The ¹H terms of f⁴ with a reversed quadrupole force: a test of Hund's first rule by pair counting

Four electrons occupy the 14 states of one l = 3 shell, without spin–orbit coupling. They interact with the Slater–Condon parameters F₂ = −10, F₄ = 9 and F₆ = 1 (F₂ = F²/225, F₄ = F⁴/1089, F₆ = F⁶/7361.64, and F⁰ is dropped). Bound E, the lowest of the two ¹H terms, and compare it with the term that Hund's rules pick.

Bounds are rounded outwards (lower ones down, upper ones up). Gaps and percentages come from the printed numbers.

H = Σ V_λ n_λ, where n_λ counts the pairs of orbital angular momentum λ, and the V_λ for λ = 0, 1, … are
¹S: 60 F₂ + 198 F₄ + 1716 F₆ = 2898
³P: 45 F₂ + 33 F₄ − 1287 F₆ = −1440
¹D: 19 F₂ − 99 F₄ + 715 F₆ = −366
³F: −10 F₂ − 33 F₄ − 286 F₆ = −483
¹G: −30 F₂ + 97 F₄ + 78 F₆ = 1251
³H: −25 F₂ − 51 F₄ − 13 F₆ = −222
¹I: 25 F₂ + 9 F₄ + F₆ = −168
Hund's term ⁵I occurs once and contains the determinant with m = 3, 2, 1, 0 up. That has n₁ = 3/7, n₃ = 5/3 and n₅ = 82/21, so E(⁵I) = −2289.

Minimizing ⟨H⟩ over mean n_λ ≥ 0, under conditions that every state obeys, bounds E from below. Of the 6 pairs, spin 0 makes Y = n₁ + n₃ + n₅ = S(S + 1)/2 + 3·4·2/8 = 3 triplets. L = 5 fixes X = 2 n₁ + 6 n₂ + 12 n₃ + 20 n₄ + 30 n₅ + 42 n₆ at 30 + 4·2·12 = 126. So E ≥ −4857, at n₁ = 3, n₂ = 1/6 and n₆ = 17/6. The squares of the charge and spin multipoles of rank k ≤ 6 can't be negative: G_k = 4 + 2 Σ R_k n_λ ≥ 0 and G′_k = 12 + 2 (Σ_(λ odd) − 3 Σ_(λ even)) R_k n_λ ≥ 0, with the 6j symbol R_k = 7(−1)^λ{3 3 λ; 3 3 k}. With v particles unpaired (the seniority), the quasi-spin Casimir gives n₀ = (4 − v)(12 − v)/28. Only v = 4 occurs here, so n₀ = 0.

Each step imposes the violated condition that raises the bound most.
1. G′₁ = 12 + (36 n₀ − 11 n₁ + 27 n₂ − 6 n₃ + 6 n₄ + 3 n₅ − 27 n₆)/6 is −5.5 there. Imposing G′₁ ≥ 0 gives E ≥ −4230, at n₁ = 135/56, n₂ = 5/8, n₅ = 33/56 and n₆ = 19/8. In its place, G₆ (which was −0.36) would give −4679.
Now all 12 hold. The linear program's multipliers give a certificate, in which no term after the first is negative in this sector. Using Σ n_λ = 6,
H = −4230 + 3297 n₀ + 522 n₃ + 1540 n₄ + 114 G′₁ − 216 (Y − 3) + 34 (X − 126) ≥ −4230.

The best ¹H vector in 20 determinants, with n_λ ≈ 0, 1.20, 1.29, 0.30, 0.21, 1.50, 1.50, gives E ≤ −2656. Its excess of 1574 over −4230 comes from the certificate's terms (multiplier times value in the unrounded state), led by 114·9.52 for G′₁ (69%), 1540·0.214 for n₄ (21%) and 522·0.305 for n₃ (10%). The linear program (1 ms) leaves a gap of 429% of 367, that vector's distance to ⁵I. For O cubic in the fermion operators, O†O + OO† ≥ 0 has no three-body part. These T1 and T2 conditions (80 ms) raise the bound to −3854 (gap 326%).
So −1565 ≤ E − E(⁵I) ≤ −367, with the lower bound from the run with T1 and T2, whose own certificate isn't printed. The trial state proves that ⁵I isn't the ground term.

Lower and upper bounds on the lowest term of each of these types, measured from ⁵I:
term | how many | linear program | + T1, T2 | at most
¹S | 2 | −2733 | −2403 | −1899
¹D | 4 | −2700 | −2262 | −1258
¹F | 1 | −2553 | −2089 | 1339
¹G | 4 | −2281 | −1857 | −745
¹H | 2 | −1941 | −1565 | −367
¹I | 3 | −1533 | −1200 | 600
¹K | 1 | −1057 | −691 | 2395
¹L | 2 | −513 | −19 | 1259
¹N | 1 | 779 | 1763 | 1765